The Lipkin–Meshkov–Glick model with 14 fermions: bounds from sums of squares

14 fermions occupy two 14-fold levels a distance 12 apart, in the multiplet of largest quasi-spin. They have the pair-scattering term −(S₊² + S₋²)/2, an exchange term 2 (S_x² + S_y²) and a one-body mixing −4 S_x. On the 15 states of S = 7, with [S_x, S_y] = iS_z,
H = S_x² + 3 S_y² − 4 S_x + 12 S_z.
Bound the lowest eigenvalue E.

Bounds are rounded outwards (lower ones down, upper ones up). Gaps and percentages come from the printed numbers, unless stated otherwise.

A coherent state along the unit vector n has ⟨S_x²⟩ = 45.5 n_x² + 3.5, so ⟨H⟩ = 45.5 n_x² + 136.5 n_y² − 28 n_x + 84 n_z + 14. At n = (0.16, 0, −√0.9744), E ≤ −72.23. At the unrounded minimum the curvatures of ⟨H⟩/S are 24.83 and 51.15, so harmonic fluctuations would lower its −72.233 by (√51.15 − √24.83)²/4, to −73.409 (uncertified). With m the projection on the unrounded best n, the states m = 6 and 5 lie 38.0 and 72.1 above m = 7, and |⟨7|H|5⟩| ≈ 9.66. Mixing m ≥ 5 gives E ≤ −73.505, m ≥ 3 gives E ≤ −73.563 and m ≥ −1 gives E ≤ −73.565.

Berezin–Lieb. H is an integral over coherent-state projectors, which resolve the identity, of a function found by S_x → 8 n_x and S_x² → 8·8.5 n_x² − 4. So E is at least that function's minimum on the sphere. The function is 68 n_x² + 204 n_y² − 32 n_x + 96 n_z − 16. Adding 48.28 (n² − 1) and completing squares, E ≥ −16 − 48.28 − 16²/116.28 − 48²/48.28 ≥ −114.21.

Real squares. Adding 0.8 times the Casimir S_x² + S_y² + S_z² = 56 gives H + 44.8 = 1.8 S_x² + 3.8 S_y² + 0.8 S_z² − 4 S_x + 12 S_z. Completing each square, E ≥ −44.8 − 2²/1.8 − 6²/0.8 ≥ −92.03. Equality would need the sharp values S_x ≈ 1.11, S_y = 0 and S_z = −7.5, against ΔS_x ΔS_y ≥ |⟨S_z⟩|/2 = 3.75.

Complex squares are positive too, and bring in the commutators:
A = 1.692 S_x − 2.485 iS_y − 1.9155, A†A = 2.862864 S_x² + 6.175225 S_y² − 6.482052 S_x + 4.20462 S_z + 3.66914025,
B = 0.692 S_z − 0.169 iS_y + 4.7575, B†B = 0.028561 S_y² + 0.478864 S_z² − 0.116948 S_x + 6.58438 S_z + 22.63380625.
With 0.692 times the Casimir,
H + 38.752 = 1.692 S_x² + 3.692 S_y² + 0.692 S_z² − 4 S_x + 12 S_z = A†A/1.692 + B†B/0.692 + r S_y² − 1.9155²/1.692 − 4.7575²/0.692,
where r = 3.692 − 2.485²/1.692 − 0.169²/0.692 ≈ 0.0011 > 0. So E ≥ −38.752 − 1.9155²/1.692 − 4.7575²/0.692 ≥ −73.629.

Diagonalization gives E ≤ −73.56530, which is about 1.33 below the best coherent state's −72.233. Gaps are shares of that 1.33. The ground state's unrounded moments give ⟨A†A/1.692⟩ ≈ 0.0040, ⟨B†B/0.692⟩ ≈ 0.057 and ⟨r S_y²⟩ ≈ 0.0025. The harmonic estimate is too high by 12%. The best sums of squares of polynomials of degree d in the spin give these bounds, beside the (uncertified) moments of their dual solutions. Each row has its own certificate, which isn't printed, so d = 1 can beat the rounded squares above.
d | operators | E ≥ | gap | ⟨S_x²⟩ | ⟨S_y²⟩ | ⟨S_z²⟩ | ⟨S_x⟩ | ⟨S_z⟩ | time
1 | 4 | −73.62582 | 4.6% | 6.33 | 2.34 | 47.33 | 1.13 | −6.87 | 20 ms
2 | 9 | −73.56533 | 0.0023% | 6.23 | 2.38 | 47.39 | 1.13 | −6.87 | 60 ms
exact | – | −73.56531 | – | 6.23 | 2.38 | 47.39 | 1.13 | −6.87 | –

For other spins, with the linear terms multiplied by S/7, the energy, that scale and each method's gap are below. The row S = 7 uses the figures above, and the others unrounded ones.
S | E ≤ | scale | Berezin–Lieb | real squares | d = 1 | d = 2
7/2 | −15.26 | 0.688 | 3097% | 1325% | 8.4% | 0.029%
7 | −73.56 | 1.33 | 3056% | 1388% | 4.6% | 0.0023%
14 | −319.38 | 2.63 | 3019% | 1414% | 2.4% | ≤0.01%
28 | −1327.91 | 5.22 | 3002% | 1428% | 1.2% | ≤0.01%